Bazley's projection for a perturbed oscillator in four dimensions

A particle in four dimensions has H = −∇² + V with V = V₀ + P, V₀ = 4r² and P = 4/(r⁴ + r² + 1) (ħ²/2m = 1). E₀ is its lowest energy with angular momentum ℓ = 2. Bound E₀ from below using only matrix elements of 1/P.

Bounds are rounded outwards (lower ones down, upper ones up). Gaps and percentages come from the rounded numbers as printed.

Writing ψ = r²Yf(r), with Y a spherical harmonic, makes f a radial function in 8 dimensions, with ∇²f = f″ + 7f′/r and weight r⁷.

With V₀ alone the levels are eₙ = 2(4n + 8), so E₀ ≥ 16. As P > 0, Cauchy–Schwarz gives P ≥ Σ|φᵢ⟩(M⁻¹)ᵢⱼ⟨φⱼ| over the first few eigenfunctions, with Mᵢⱼ = (φᵢ, φⱼ/P). This leaves all other levels unmoved. Here 1/P = r⁴/4 + r²/4 + 1/4. In units of ‖φ₀‖², integrals are averages over e^(−2r²), with ⟨rⁿ⁺²⟩/⟨rⁿ⟩ = (n + 8)/4.

Start with φ₀ = e^(−r²):
  M₀₀ = ⟨1/4 + r²/4 + r⁴/4⟩ = 1/4 + 1/2 + 5/4 = 2
The lowest level moves to 16 + 1/2 = 33/2, which is under e₁ = 24 and so bounds E₀.

Add φ₁ = (1 − r²/2)e^(−r²), of energy 24 and squared norm 1/4:
  M₀₁ = ⟨1/4 + r²/8 + r⁴/8 − r⁶/8⟩ = 1/4 + 1/4 + 5/8 − 15/8 = −3/4
  M₁₁ = ⟨1/4 + r⁴/16 − 3r⁶/16 + r⁸/16⟩ = 1/4 + 5/16 − 45/16 + 105/32 = 33/32
On this span the operator is diag(e) + M⁻¹diag(‖φ‖²) = [[267/16, 1/8], [1/2, 73/3]]. Its characteristic equation 48E² − 1969E + 19488 = 0 has no root below 16.679, which is under e₂ = 32 and so bounds E₀.

Upper bound. Take f = (1 + r² + r⁴)φ with φ = e^(−3r²/2), where the prefactor cancels the denominator of P. Averaging over the normalized φ², ⟨rⁿ⁺²⟩/⟨rⁿ⟩ = (n + 8)/6, so ⟨r²⟩ = 4/3, ⟨r⁴⟩ = 20/9, ⟨r⁶⟩ = 40/9, ⟨r⁸⟩ = 280/27 and ⟨r¹⁰⟩ = 2240/81. Then
  norm = ⟨r⁸ + 2r⁶ + 3r⁴ + 2r² + 1⟩ = 280/27 + 80/9 + 20/3 + 8/3 + 1 = 799/27
  kinetic = ⟨9r¹⁰ − 6r⁸ + 7r⁶ − 2r⁴ + r²⟩ = 2240/9 − 560/9 + 280/9 − 40/9 + 4/3 = 644/3
  potential = ⟨4r¹⁰ + 8r⁸ + 12r⁶ + 12r⁴ + 8r² + 4⟩ = 8960/81 + 2240/27 + 160/3 + 80/3 + 32/3 + 4 = 23348/81
and E₀ ≤ (644/3 + 23348/81)/(799/27) = 40736/2397 < 16.995.

So 16.679 ≤ E₀ ≤ 16.995, a gap of 42% of the shift that P causes (0.757). Numerically (uncertified) E₀ ≈ 16.7569. On the same scale the lower bounds 16.000, 16.500 and 16.679 miss it by 100%, 34% and 10%, and the upper by 31%.